Casimir bounds for Fe₁₅ as a pentagonal cupola

All 15 sites are Fe³⁺ (s = 5/2). H = Σ J Sᵢ·Sⱼ over 25 bonds (model values, cm⁻¹):
J = 20 on the path 1–2–…–10, the path 11–12–…–15, 1–10, 1–11, 2–11, 3–12, 4–12, 5–13, 6–13, 7–14, 8–14, 9–15, 10–15, 11–15
Bound E₀, the lowest of its 4.7×10¹¹ energies, by splitting H into solvable pieces.

Bounds, including those in the coupled state's steps, are rounded outwards (lower ones down, upper ones up). Gaps, the slack and its shares come from the printed numbers.

If H is a sum of pieces, E₀ is at least the sum of their lowest eigenvalues. S(A) sums the spins on the sites A, so S(A)² = Σ s(s+1) + 2Σ Sᵢ·Sⱼ. Two such spins of sizes a and b, coupled to c (written a ⊗ b → c), have S(A)·S(B) = [c(c+1) − a(a+1) − b(b+1)]/2. Images are under the 10 symmetries generated by (1 2)(3 10)(4 9)(5 8)(6 7)(12 15)(13 14) and (1 3 5 7 9)(2 4 6 8 10)(11 12 13 14 15).

Minimizing each bond, E₀ ≥ −25×20×(5/2)×(5/2 + 1) = −4375. That would need S₁₁·S(1,2,12,15) = −4×8.75 = −35, below its minimum −27.5.

A star is a site with some of its neighbours. A linear program shares the couplings among stars:
  10 S₁₁·S(1,2,12,15) ≥ −10×(5/2)×(10 + 1) = −275 [5 images]
  10 S₁·S(2,10,11) ≥ −10×(5/2)×(15/2 + 1) = −212.5 [10 images]
Pairs in several pieces get their full J: 2×10 = 20 on 1–2, 1–10, 1–11, 11–12 (and pairs equivalent by symmetry). So E₀ ≥ −5×275 − 10×212.5 = −3500. No weights do better: ⟨Sᵢ·Sⱼ⟩ = −7.5 on 1–2, 1–11; −6.25 on 1–10, 11–12 (and images) obeys all such inequalities at this energy. But it makes S(1,2,11)² = 26.25 + 2×(−3×7.5) = −18.75, below its minimum 0.75.

Adding triangles:
  10 S(1,2,11)² ≥ 10×(1/2)×(3/2) = 7.5; likewise S(3,4,12)², S(5,6,13)², S(7,8,14)² and S(9,10,15)²
  10 S₁₁·S(12,15) ≥ −10×(5/2)×(5 + 1) = −150; likewise S₁₂·S(11,13), S₁₃·S(12,14), S₁₄·S(13,15) and S₁₅·S(11,14)
  20 S₁·S₁₀ ≥ −20×(5/2)×(5/2 + 1) = −175; likewise S₂·S₃, S₄·S₅, S₆·S₇ and S₈·S₉
Pairs in several pieces get their full J: 2×10 = 20 on 11–12 (and pairs equivalent by symmetry). Subtract the squares' s(s+1) terms, 150×8.75 = 1312.5. So E₀ ≥ 5×7.5 − 5×150 − 5×175 − 1312.5 = −2900. Bicliques such as S(1,15)·S(10,11) gain nothing.

S(A)², S(B)² and S(A)·S(B) commute, so mixed pieces are solvable too, bonded or not:
  −S(1,2,11)·S(3,4,12) + 0.5 S(1,2,11)² + 0.5 S(3,4,12)² is least at 1/2 ⊗ 1/2 → 1: −0.25 + 0.5×0.75 + 0.5×0.75 = 0.5 [5 images]
  −1.9 S(1,10)·S(2,9,11,15) + 1.35 S(1,10)² + 0.5 S(2,9,11,15)² is least at 5 ⊗ 9 → 14: −1.9×45 + 1.35×30 + 0.5×90 = 0 [5 images]
  −0.5 S(1,11,12)·S(9,14,15) + 0.225 S(1,11,12)² + 0.225 S(9,14,15)² is least at 1/2 ⊗ 1/2 → 1: −0.5×0.25 + 0.225×0.75 + 0.225×0.75 = 0.2125 [10 images]
  −0.6 S(1,14)·S(9,11,12,15) + 0.25 S(1,14)² + 0.25 S(9,11,12,15)² is least at 5 ⊗ 6 → 11: −0.6×30 + 0.25×30 + 0.25×42 = 0 [10 images]
  −2.05 S(1,2)·S(11,12,15) + 0.65 S(1,2)² + 1.1 S(11,12,15)² is least at 5 ⊗ 9/2 → 19/2: −2.05×22.5 + 0.65×30 + 1.1×24.75 = 0.6 [5 images]
  7 S₁₁·S(1,2,12,15) + 1.1 S(1,2,12,15)² is least at 5/2 ⊗ 7 → 9/2: 7×(−20) + 1.1×56 = −78.4 [5 images]
  9.15 S₁·S(2,10,11) + 2 S(2,10,11)² is least at 5/2 ⊗ 11/2 → 3: 9.15×(−16.25) + 2×35.75 = −77.1875 [10 images]
Pairs in several pieces get their full J: 2×9.15 + 2.2 + 1.3 + 2×1 − 2×1.9 = 20 on 1–2; 4 − 0.5 − 0.6 − 1 − 1.9 = 0 on 1–3; 1 − 1 = 0 on 1–4; 2×9.15 + 2.7 − 1 = 20 on 1–10; 9.15 + 7 + 4 + 3×1 + 0.5 + 2×0.45 − 0.6 − 1.9 − 2.05 = 20 on 1–11; 2.2 + 1 + 0.5 + 0.45 − 0.5 − 0.6 − 1 − 2.05 = 0 on 1–12; 0.5 − 0.5 = 0 on 1–13, 1–14; 4 + 2.2 + 0.45 − 0.5 − 2×0.6 − 1 − 1.9 − 2.05 = 0 on 1–15; 2×7 + 2×2.2 + 1 + 4×0.5 + 4×0.45 − 2×0.5 − 2×0.6 − 1 = 20 on 11–12; 2×2.2 + 2×0.5 − 6×0.5 − 4×0.6 = 0 on 11–13 (and pairs equivalent by symmetry). Subtract the squares' s(s+1) terms, 172×8.75 = 1505. So E₀ ≥ 5×0.5 + 10×0.2125 + 5×0.6 − 5×78.4 − 10×77.1875 − 1505 = −2661.25.

Any state's mean energy bounds E₀ from above. A collinear state with 2, 4, 6, 8, 10, 11, 13 down frustrates 2–11, 3–12, 6–13, 7–14, 9–15, 14–15 and gives −19×125 + 6×125 = −1625. In a coupled state Sᵢ acts as gᵢS(A) (projection theorem), with g = 1 at first. Joining A to B adds the energy K times the product S(A)·S(B), where K = Σ J gᵢgⱼ over the bonds between them:
  Align S(5,12) to 5: g = 1/2.
  Align S(7,13) to 5: g = 1/2.
  Align S(10,11) to 5: g = 1/2.
  S₁ with S(10,11), 5/2 ⊗ 5 → 5/2: product (8.75 − 8.75 − 30)/2 = −15, K = 2×20×(1/2) = 20, energy −300; g scales by (8.75 − 15)/8.75 = −5/7 and 12/7.
  S(1,10,11) with S₁₅, 5/2 ⊗ 5/2 → 2: product (6 − 8.75 − 8.75)/2 = −5.75, K = 2×20×(6/7) = 240/7, energy −1380/7; g scales by 1/2 and 1/2.
  S₂ with S₃, 5/2 ⊗ 5/2 → 0: product (0 − 8.75 − 8.75)/2 = −8.75, K = 20, energy −175.
  S₄ with S(5,12), 5/2 ⊗ 5 → 5/2: product (8.75 − 8.75 − 30)/2 = −15, K = 2×20×(1/2) = 20, energy −300; g scales by (8.75 − 15)/8.75 = −5/7 and 12/7.
  S(4,5,12) with S₁₄, 5/2 ⊗ 5/2 → 5: product (30 − 8.75 − 8.75)/2 = 6.25, K = 0, energy 0; g scales by 1/2 and 1/2.
  S(1,10,11,15) with S₈, 2 ⊗ 5/2 → 9/2: product (24.75 − 6 − 8.75)/2 = 5, K = 0, energy 0; g scales by (6 + 5)/24.75 = 4/9 and 5/9.
  S(1,8,10,11,15) with S₉, 9/2 ⊗ 5/2 → 2: product (6 − 24.75 − 8.75)/2 = −13.75, K = 20×(5/9) + 20×(4/21) + 20×(2/9) = 1220/63, energy −16775/63; g scales by (24.75 − 13.75)/6 = 11/6 and −5/6.
  S(1,8,9,10,11,15) with S(4,5,12,14), 2 ⊗ 5 → 3: product (12 − 6 − 30)/2 = −12, K = 20×(1/2)×(55/54) + 20×(22/63)×(3/7) + 20×(11/27)×(1/2) > 17.2524, energy < −207.02; g scales by (6 − 12)/12 = −1/2 and 3/2.
  S(1,4,5,8…12,14,15) with S₆, 3 ⊗ 5/2 → 11/2: product (35.75 − 12 − 8.75)/2 = 7.5, K = 20×(9/14) = 90/7, energy 675/7; g scales by (12 + 7.5)/35.75 = 6/11 and 5/11.
  S(1,4,5,6,8…12,14,15) with S(7,13), 11/2 ⊗ 5 → 1/2: product (0.75 − 35.75 − 30)/2 = −32.5, K = 2×20×(27/77)×(1/2) + 2×20×(5/11)×(1/2) + 20×(−5/18)×(1/2) + 2×20×(9/22)×(1/2) = 1355/63, energy < −699.00.
So E₀ ≤ −2×300 − 1380/7 − 175 − 16775/63 − 207.02 + 675/7 − 699.00 < −2048.0, with S = 1/2 carried by S(1,4…15).

method | certified E₀ | relative gap to −2365.6
25 bonds | ≥ −4375.0 | 85%
+ 95 stars | ≥ −3500.0 | 48%
+ 5 triangles | ≥ −2900.0 | 23%
+ 5 bicliques | ≥ −2900.0 | 23%
50 pieces as above | ≥ −2661.3 | 13%
best mixed pieces found on pairs, ≤ 6 connected sites, stars or bicliques (0.2 s) | ≥ −2656.7 | 12%
SDP, ⟨O†O⟩ ≥ 0 for O linear in the spins (14 moments, <0.1 s) | ≥ −2895.4 | 22%
SDP, O quadratic (609 moments, 1 s) | ≥ −2452.1 | 3.7%
collinear | ≤ −1625.0 | 31%
coupled | ≤ −2048.0 | 13%
matrix-product state (80 multiplets kept, S = 1/2, 7 s) | ≤ −2365.6 | 0

Uncertified ⟨Sᵢ·Sⱼ⟩, averaged over images, in the matrix-product state (coupled state in brackets): −3.53 (1.34) on 1–2, −7.36 (−7.76) on 1–10, −3.60 (−4.88) on 1–11, −5.56 (−4.30) on 11–12. The last split's slack, −2365.6 + 2661.25 = 295.65, divides among its pieces by how far their means in that state (from unrounded correlations) exceed their minima:
piece | mean | minimum | share with images
−1.9 S(1,10)·S(2,9,11,15) + 1.35 S(1,10)² + 0.5 S(2,9,11,15)² | 12.8 | 0 | 22%
9.15 S₁·S(2,10,11) + 2 S(2,10,11)² | −71.2 | −77.1875 | 20%
−2.05 S(1,2)·S(11,12,15) + 0.65 S(1,2)² + 1.1 S(11,12,15)² | 10.5 | 0.6 | 17%
−0.6 S(1,14)·S(9,11,12,15) + 0.25 S(1,14)² + 0.25 S(9,11,12,15)² | 3.7 | 0 | 13%
−S(1,2,11)·S(3,4,12) + 0.5 S(1,2,11)² + 0.5 S(3,4,12)² | 6.7 | 0.5 | 10%
7 S₁₁·S(1,2,12,15) + 1.1 S(1,2,12,15)² | −72.8 | −78.4 | 9%
−0.5 S(1,11,12)·S(9,14,15) + 0.225 S(1,11,12)² + 0.225 S(9,14,15)² | 2.9 | 0.2125 | 9%